An entropy bound for a polygonal well

(a) A particle in the plane has H = −∇² + N (ħ²/2m = 1), where N = max[−3x − 3y, 3x + y, x + 2y, 2y − x]. Enclose its lowest energy E₀.
(b) As in (a), with N = max[−3x − 3y, 4x + y, x + 2y, 2y − x].
(c) As in (a), with N = max[−3x − 3y, 6x + y, x + 2y, 2y − x].

Bounds are rounded outwards (lower ones down, upper ones up). Percentage gaps come from the rounded numbers as printed.

(a) Cut the polygon N ≤ 1 into triangles from the origin. The polygon's sides are
  −3x − 3y = 1 from (−5/9, 2/9) to (2/3, −1): area 11/54, |∇N|² = 18
  3x + y = 1 from (2/3, −1) to (1/5, 2/5): area 7/30, |∇N|² = 10
  x + 2y = 1 from (1/5, 2/5) to (0, 1/2): area 1/20, |∇N|² = 5
  2y − x = 1 from (0, 1/2) to (−5/9, 2/9): area 5/36, |∇N|² = 5
So its area is A = 11/54 + 7/30 + 1/20 + 5/36 = 169/270, and |∇N|² has the mean μ = (11/3 + 7/3 + 1/4 + 25/36)/(169/270) = 1875/169.

The logarithmic Sobolev inequality and Gibbs's principle give βE₀ ≥ 2 + ln(πβ/Z) for every β > 0, where Z = ∫exp(−βN) = 2A/β². The best β makes the right side 3. The logarithmic Sobolev bound is E₀ ≥ 3(π/(2eA))^(1/3) = 3(135π/(169e))^(1/3) > 2.92.

The state exp(−aN²/2) has the energy μa + √(π/(4a)). The best width of the trial state gives E₀ ≤ 3(πμ/16)^(1/3) = 3(1875π/2704)^(1/3) < 3.89.

So 2.92 ≤ E₀ ≤ 3.89, a gap of 25% of the upper bound. A grid gives about 3.21 (uncertified).

(b) The polygon's sides are
  −3x − 3y = 1 from (−5/9, 2/9) to (4/9, −7/9): area 1/6, |∇N|² = 18
  4x + y = 1 from (4/9, −7/9) to (1/7, 3/7): area 19/126, |∇N|² = 17
  x + 2y = 1 from (1/7, 3/7) to (0, 1/2): area 1/28, |∇N|² = 5
  2y − x = 1 from (0, 1/2) to (−5/9, 2/9): area 5/36, |∇N|² = 5
So its area is A = 1/6 + 19/126 + 1/28 + 5/36 = 31/63, and |∇N|² has the mean μ = (3 + 323/126 + 5/28 + 25/36)/(31/63) = 811/62.

The logarithmic Sobolev bound is E₀ ≥ 3(π/(2eA))^(1/3) = 3(63π/(62e))^(1/3) > 3.16.

The best width of the trial state gives E₀ ≤ 3(πμ/16)^(1/3) = 3(811π/992)^(1/3) < 4.11.

So 3.16 ≤ E₀ ≤ 4.11, a gap of 23% of the upper bound. A grid gives about 3.44 (uncertified).

(c) The polygon's sides are
  −3x − 3y = 1 from (−5/9, 2/9) to (4/15, −3/5): area 37/270, |∇N|² = 18
  6x + y = 1 from (4/15, −3/5) to (1/11, 5/11): area 29/330, |∇N|² = 37
  x + 2y = 1 from (1/11, 5/11) to (0, 1/2): area 1/44, |∇N|² = 5
  2y − x = 1 from (0, 1/2) to (−5/9, 2/9): area 5/36, |∇N|² = 5
So its area is A = 37/270 + 29/330 + 1/44 + 5/36 = 574/1485, and |∇N|² has the mean μ = (37/15 + 1073/330 + 5/44 + 25/36)/(574/1485) = 2769/164.

The logarithmic Sobolev bound is E₀ ≥ 3(π/(2eA))^(1/3) = 3(1485π/(1148e))^(1/3) > 3.43.

The best width of the trial state gives E₀ ≤ 3(πμ/16)^(1/3) = 3(2769π/2624)^(1/3) < 4.48.

So 3.43 ≤ E₀ ≤ 4.48, a gap of 23% of the upper bound. A grid gives about 3.72 (uncertified).